Bazley's bounds for two charged anyons with statistics parameter 1/3 in a trap

Two anyons in a plane gain the phase exp(iπα), α = 1/3, on exchange, and their wavefunction vanishes at contact. They have H = ½(p₁² + p₂² + r₁² + r₂²) + V in oscillator units, with V = 2/r at distance r. E is the lowest level with relative angular momentum α and an unexcited centre of mass.

Bounds are rounded outwards (lower ones down, upper ones up). Gaps and other percentages come from the printed numbers.

Write the state as f(r) times the free r^(1/3) exp(−r²/4). On f, H = 7/3 + K + V, and means ⟨…⟩ have the weight r^(5/3) exp(−r²/2). Here Krᵏ = k rᵏ − k(k + 2/3) rᵏ⁻², so Kr² = −16/3 + 2r² and Kr⁴ = −(56/3)r² + 4r⁴. ⟨Krᵏ⟩ = 0 and ⟨r⟩ = μ = √2 Γ(11/6)/Γ(4/3) ≈ 1.489719 give ⟨r⁻¹⟩ = (3/5)μ, ⟨r²⟩ = 8/3, ⟨r³⟩ = (11/3)μ, ⟨r⁴⟩ = 112/9, ⟨r⁵⟩ = (187/9)μ, ⟨r⁶⟩ = 2240/27, ⟨r⁷⟩ = (4301/27)μ, ⟨r⁸⟩ = 58240/81 and ⟨r⁹⟩ = (124729/81)μ.

K has eigenfunctions f₀ = 1, f₁ = 1 − (3/8)r² and f₂ = 1 − (3/4)r² + (9/112)r⁴, at 0, 2 and 4, and ⟨f₁²⟩ = ⟨1 − (3/4)r² + (9/64)r⁴⟩ = 1 − 2 + 7/4 = 3/4 and ⟨f₂²⟩ = ⟨1 − (3/2)r² + (81/112)r⁴ − (27/224)r⁶ + (81/12544)r⁸⟩ = 1 − 4 + 9 − 10 + 65/14 = 9/14. If P projects on the first n, Schwarz's inequality gives Bazley's V ≥ P(PV⁻¹P)⁻¹P. K plus this smaller operator is an n × n matrix with all other levels untouched, so its levels are lower bounds. V⁻¹ = r/2 needs
⟨f₀|r|f₀⟩ = ⟨r⟩ = μ
⟨f₀|r|f₁⟩ = ⟨r − (3/8)r³⟩ = μ − (11/8)μ = −(3/8)μ
⟨f₁|r|f₁⟩ = ⟨r − (3/4)r³ + (9/64)r⁵⟩ = μ − (11/4)μ + (187/64)μ = (75/64)μ
⟨f₀|r|f₂⟩ = ⟨r − (3/4)r³ + (9/112)r⁵⟩ = μ − (11/4)μ + (187/112)μ = −(9/112)μ
⟨f₁|r|f₂⟩ = ⟨r − (9/8)r³ + (81/224)r⁵ − (27/896)r⁷⟩ = μ − (33/8)μ + (1683/224)μ − (4301/896)μ = −(369/896)μ
⟨f₂|r|f₂⟩ = ⟨r − (3/2)r³ + (81/112)r⁵ − (27/224)r⁷ + (81/12544)r⁹⟩ = μ − (11/2)μ + (1683/112)μ − (4301/224)μ + (124729/12544)μ = (15921/12544)μ.
Normalized, V⁻¹ ≈ [[0.7449, −0.3225, −0.07465], [−0.3225, 1.164, −0.4418], [−0.07465, −0.4418, 1.471]], which is inverted before rounding.
n = 1 gives the level 2/(μ) ≈ 1.343 < 2, so E − 7/3 ≥ 1.342.
For n = 2, inverting and adding K gives [[1.5256, 0.4228], [0.4228, 2.9764]], with lowest eigenvalue 2.251 − √(0.7254² + 0.4228²) ≈ 1.411 < 4, so E − 7/3 ≥ 1.411.
For n = 3, inverting and adding K gives [[1.5983, 0.5347, 0.2418], [0.5347, 3.1487, 0.3722], [0.2418, 0.3722, 4.8041]], with lowest eigenvalue 1.427 < 6, so E − 7/3 ≥ 1.427.

From above, ⟨1/r − (3/8)r⟩ = (3/5)μ − (3/8)μ = (9/40)μ and ⟨1/r − (3/4)r + (9/64)r³⟩ = (3/5)μ − (3/4)μ + (33/64)μ = (117/320)μ give the Ritz matrix [[1.7877, 0.7741], [0.7741, 3.4525]], with lowest eigenvalue 2.6201 − √(0.8324² + 0.7741²) ≈ 1.483. Here are the bounds on E − 7/3, with gaps relative to V's shift of this level, about 1.46.
n | lower | upper | gap
1 | 1.342 | 1.788 | 31%
2 | 1.411 | 1.484 | 5.0%
4 | 1.434 | 1.464 | 2.1%
8 | 1.445 | 1.459 | 0.96%
16 | 1.4505 | 1.4570 | 0.45%
32 | 1.4531 | 1.4565 | 0.23%
The last step divides the gap by 0.45/0.23 ≈ 2.0 ≈ 2^1.0, and 87% of the rest is the lower bound's, measured from the middle of the final enclosure. Even functions miss the cusp f′(0)/f(0) = 6/5. Inner projections and Rayleigh–Ritz on 6 powers of r, odd ones included (20 ms), give 1.4560717133 ≤ E − 7/3 ≤ 1.4560717198. Altogether 3.7894050466 ≤ E ≤ 3.7894050532.